Young-diagram inequalities for the SU(5) distorted diamond chain

For each n ∈ ℤ, the sites aₙ, bₙ and cₙ have five states (colours), P swaps two sites, and

H = Σₙ [4 [P(aₙ, bₙ) + P(cₙ, aₙ₊₁)] + 2 P(bₙ, cₙ) − 3 [P(aₙ, cₙ) + P(bₙ, aₙ₊₁)]].

Bound the ground-state energy per cell, e, in exact rationals.

Bounds and percentage ranges are rounded outwards (lower ends down, upper ends up), but values after ≈ are rounded to the nearest. The gap and percentages come from the printed bounds.

Averaged over n, let x = ⟨P(aₙ, bₙ) + P(cₙ, aₙ₊₁)⟩/2, y = ⟨P(bₙ, cₙ)⟩ and z = ⟨P(aₙ, cₙ) + P(bₙ, aₙ₊₁)⟩/2, so that e = 8x + 2y − 6z. A block here is two groups of sites, with one coupling inside each and one between them. The sum P(A) of all swaps in a group equals Σ(column − row) over the boxes of its Young diagram, which has at most five rows and is written by row lengths. The swaps across are P(A; B) = P(A ∪ B) − P(A) − P(B), and α⊗β → γ gives the diagrams of A, B and A ∪ B. A block's lowest level, averaged over its images under the lattice's symmetries, is a linear inequality on the means, and a linear program combines these.

Single bonds give x ≥ −1, y ≥ −1 and z ≤ 1, so e ≥ −8 − 2 − 6 = −16.

Blocks of three sites:
- 2P(a₁, c₁; b₁) − P(a₁, c₁) is least for [11]⊗[1] → [111], at 2(−3 + 1) − (−1) = −3, tied with [2]⊗[1] → [21], so 2x + 2y − z ≥ −3 (the last optimum had −5).
Then e = 6x + (2x + 2y − z) − 5z ≥ −6 − 3 − 5 = −14. An optimal point is x = −1, y = 0, z = 1. Such blocks of four, five or six gain nothing in x, y and z alone.

All two-group blocks of up to six among seven consecutive sites (ordered a₁, b₁, c₁, a₂, …), with 12 unknowns, stay at −14.

From above, take products of antisymmetrized blocks. A swap is −1 inside one, and between blocks its mean is the chance of equal colours. Periods of 1, 2, 3 and 4 cells were searched.
- Single sites, repeated every two cells: give colour 1 to a₁, c₁, b₂ and colour 2 to b₁, a₂, c₂. Then x = 0, y = 0 and z = 1, so e ≤ −6.
- Pairs, repeated every four cells: antisymmetrize a₁b₁ in colours {1, 2}, c₁a₂ in colours {1, 2}, b₂c₂ in colours {3, 4}, a₃b₃ in colours {1, 5} and c₃a₄ in colours {1, 5}; give colour 2 to b₄ and colour 5 to c₄. Then x = (−4×1 + 4×0)/8 = −1/2, y = (2×1/2 − 1 + 0)/4 = 0 and z = (6×1/2 + 2×0)/8 = 3/8, so e ≤ −25/4 = −6.25.
- Up to five sites, repeated every cell: antisymmetrize c₁a₂b₂ in colours {1, 2, 3}. Then x = −1, y = 1/3 and z = 1/3, so e ≤ −28/3 ≈ −9.3333.

Numerically, weighted clusters of 7 sites certify e ≥ −11.155 (0.4 s for the best cluster tried), and a matrix-product state of bond dimension 32 certifies e ≤ −10.994 (17 s). The gap between the rational bounds −14 and −28/3 is 4.67, about 40% of the best upper bound's depth below the infinite-temperature energy of 0.8. By the numerical bounds, the rational lower bound's own error is 60 to 65% of that gap.

The matrix-product state has x = −0.8251, y = −0.1112 and z = 0.6953 (uncertified). Its excess over −14 is the sum of each inequality's slack times its multiplier:

inequality | slack | multiplier | product
x ≥ −1 | 0.1749 | 6 | 1.0494
2x + 2y − z ≥ −3 | 0.4321 | 1 | 0.4321
z ≤ 1 | 0.3047 | 5 | 1.5235

These products, from the rounded means, add up to 3.0050.

With coupling J on the z bonds, e = 8x + 2y + 2Jz. The inequalities above give:

J | optimal x, y, z | e ≥
−16 to −1/2 | −1, 0, 1 | −8 + 2J
−1/2 to 0 | −1, −1, −1 | −10 − 2J